He₂³⁺ at a bond length of 2, lowest σu state: a two-sided bound from Temple's inequality, and the terms that raise the lower bound

An electron moves around two fixed nuclei on the z axis: A, of charge 2, at z = −1, and B, of charge 2, at z = 1. Its distances are a from A and b from B. E is the lowest level with angular momentum 0 about the z axis that is odd in z. In atomic units, without the constant Coulomb energy between A and B,
  H = −∇²/2 + V, with V = −2/a − 2/b.
The task is to bound E from both sides, without a basis set. Proved bounds are rounded outwards at each step, starting from unrounded values. The window and the final percentages come from the printed energies, and a number after “at most” is rounded up.

Use the prolate spheroidal coordinates λ = (a + b)/2 and μ = (a − b)/2, and let p = λ² − μ², so that λ ≥ 1, −1 ≤ μ ≤ 1 and V = −4λ/p. The lowest state is unique and has no nodes beyond those that its symmetry forces, so it is χ times a function of λ and μ that is even in μ, where χ = z. As ∇²χ = 0, ∇²(χf) = χΔf, where Δf = ∇²f + 2∇χ·∇f/χ. Then
  |∇λ|² = (λ² − 1)/p, |∇μ|² = (1 − μ²)/p, ∇λ·∇μ = 0, Δλ = 4λ/p − 2/(λp), Δμ = 2/(μp) − 4μ/p.

Let E₁ be the next level among states of this form, or the start of their continuum if there is none. On these states (H − E)(H − E₁) ≥ 0, as no level lies between. For a trial state with mean ⟨H⟩ < E₁ and variance σ² = ⟨H²⟩ − ⟨H⟩², that gives
  ⟨H⟩ − σ²/(E₁ − ⟨H⟩) ≤ E ≤ ⟨H⟩ (Temple's inequality).
E₁ may be replaced by a proved lower bound that is still above ⟨H⟩, but not by a variational estimate, which is too high. So first bound E₁ from below.

In every state of this symmetry ⟨1/a⟩ = ⟨1/b⟩, so both nuclei may be put at A. Dropping the condition on parity can then only lower each level. The result is hydrogen-like, with levels −8/n², and among all states with this angular momentum about the axis there is one with n = 1 below those with n = 2. This proves E₁ ≥ −2.

So use E₁ ≥ −2. Now take ψ = χP exp(−S). For any function g,
  H(χg exp(−S)) = χ(Wg + ∇S·∇g − Δg/2) exp(−S), with W = V + ΔS/2 − |∇S|²/2.
The variance is the mean square of Hψ/ψ − ⟨H⟩, the deviation of the local energy. Each round shows how much of it lies in a few regions, but chooses its term by scanning a fixed list of 13 terms for P and 2 for S. A constant in a denominator is tried at two values, and the better is used. Terms are ranked by the lower bound that they give. The best term, one of the next four, the one with the lowest ⟨H⟩ and a few drawn at random are shortlisted and optimized more thoroughly, and the best of them is kept. A large variational calculation, which is no part of the proof, is done first to set the regions and the constants, to measure gains and to judge when to stop.
The tables below are only computed. Those of the shortlists use unrounded values, and leave out near-ties with the best. For each state that is kept, P is optimized again after S is rounded, and ⟨H⟩ and σ² are enclosed by quadrature with rigorous error bounds.

Start with S = 3λ and P = 1. The local energy is
  W = −3/(λp) − 4.5(λ² − 1)/p + 2λ/p,
so its mean and variance follow from those of its terms, which are shown rounded:
  term | mean | covariances with the terms so far
  1/(λp) | 0.9000 | 0.9350
  (λ² − 1)/p | 0.5714 | −0.0886, 0.07252
  λ/p | 1.3071 | 0.9132, −0.0480, 0.9192
Then ⟨H⟩ ≈ −2.6571 and σ² ≤ 1.08. Temple's correction is at most 1.08/0.657 ≤ 1.65, which proves −4.31 ≤ E ≤ −2.657.

Round 1. Of four regions, which may overlap, those with the most variance are:
  region | probability | share of σ² | mean deviation there
  min(a, b) < 0.25 | 8% | 57% | −1.7
  λ < 1.05 | 9% | 46% | 0.2
  μ² < 0.2 | 14% | 13% | 0.9
With S = αλ, some shortlisted terms for P have these values of ∇S·∇g − Δg/2:
  g = λ²: (3 − 2αλ − 5λ² + 2αλ³)/p
  g = μ²/λ: (−3/λ + αμ²/λ² + 6μ²/λ − αμ²)/p
  g = λ²μ²: (−3λ² + 3μ² − 2αλμ² + 2αλ³μ²)/p
  g = λμ²: (−3λ + μ²/λ − αμ² + 3λμ² + αλ²μ²)/p
With all the parameters optimized again for each shortlisted term:
  term | its coefficient | ⟨H⟩ | σ² | lower bound
  λ² in P | 0.19 | −2.6599 | 1.03 | −4.22
  μ² in S | −0.53 | −2.7744 | 0.0302 | −2.813
  μ²/λ in P | 0.85 | −2.7784 | 0.0290 | −2.816
  λ²μ² in P | 0.69 | −2.7430 | 0.190 | −2.998
  λμ² in P | 0.77 | −2.7556 | 0.120 | −2.915
Keep μ² in S, although μ²/λ in P gives a lower ⟨H⟩. Rounded, S = 2.88λ − 0.53μ² and P = 1.
Then ⟨H⟩ ≈ −2.77464 and σ² ≤ 0.0301. Temple's correction is at most 0.0301/0.774 ≤ 0.0389, which proves −2.8136 ≤ E ≤ −2.7746.

Round 2. Of four regions, which may overlap, those with the most variance are:
  region | probability | share of σ² | mean deviation there
  min(a, b) < 0.25 | 10% | 26% | 0.01
  λ < 1.05 | 8% | 17% | −0.18
  λ > 1.99 | 5% | 32% | −0.42
With S = αλ + βμ², some shortlisted terms for P have these values of ∇S·∇g − Δg/2:
  g = 1/(1 + λ): (−1/(λ(1 + λ)²) − α(λ² − 1)/(1 + λ)² + 2λ/(1 + λ)² − (λ² − 1)/(1 + λ)³)/p
  g = 1/λ: (α/λ² + 1/λ − α)/p
  g = 1/λ²: (1/λ⁴ + 2α/λ³ + 1/λ² − 2α/λ)/p
With all the parameters optimized again for each shortlisted term:
  term | its coefficient | ⟨H⟩ | σ² | lower bound
  1/(1 + λ) in P | −11000 | −2.779793 | 0.0111 | −2.7940
  1/λ in P | 1.2 | −2.782017 | 0.00188 | −2.78442
  1/λ² in P | 0.24 | −2.781765 | 0.00278 | −2.78533
Keep 1/λ in P. Rounded, S = 2.43λ − 0.52μ² and P = 1 + 1.25/λ.
Then ⟨H⟩ ≈ −2.782017 and σ² ≤ 0.00188. Temple's correction is at most 0.00188/0.782 ≤ 0.00241, which proves −2.78443 ≤ E ≤ −2.78201.

Round 3. Of four regions, which may overlap, those with the most variance are:
  region | probability | share of σ² | mean deviation there
  min(a, b) < 0.25 | 9% | 29% | −0.028
  λ < 1.05 | 8% | 34% | −0.003
  μ² < 0.2 | 8% | 41% | 0.088
With S = αλ + βμ², some shortlisted terms for P have these values of ∇S·∇g − Δg/2:
  g = λ²μ²: (−3λ² + 3μ² − 2αλμ² + 4βλ²μ² + 2αλ³μ² − 4βλ²μ⁴)/p
  g = μ²/λ: (−3/λ + αμ²/λ² + 6μ²/λ + 4βμ²/λ − αμ² − 4βμ⁴/λ)/p
  g = λ²: (3 − 2αλ − 5λ² + 2αλ³)/p
  g = λ: (1/λ − α − 2λ + αλ²)/p
With all the parameters optimized again for each shortlisted term:
  term | its coefficient | ⟨H⟩ | σ² | lower bound
  μ⁴ in S | 0.038 | −2.78220120 | 1.34×10⁻⁵ | −2.7822183
  λ²μ² in P | no gain (meaning under about 1% of what is left to gain)
  μ²/λ in P | −0.58 | −2.78201519 | 0.00132 | −2.78370
  λ² in P | no gain
  λ in P | no gain
Keep μ⁴ in S. Rounded, S = 2.42λ − 0.582μ² + 0.0383μ⁴ and P = 1 + 1.315/λ.
Then ⟨H⟩ ≈ −2.78220132 and σ² ≤ 1.35×10⁻⁵. Temple's correction is at most 1.35×10⁻⁵/0.782 ≤ 1.73×10⁻⁵, which proves −2.7822187 ≤ E ≤ −2.7822013.
In one more round, the best term closes less than a fifth of the gap from the last table's best bound to the large calculation's E, so stop here.

The window is 1.7×10⁻⁵ wide, at most 6.3×10⁻⁶ of the binding energy below the continuum for this symmetry at 0. The large variational calculation gives E ≈ −2.7822026 and E₁ ≤ −0.96 (computed). So 93% of the window lies below E, and a better bound on E₁ could cut Temple's correction by at most 58%.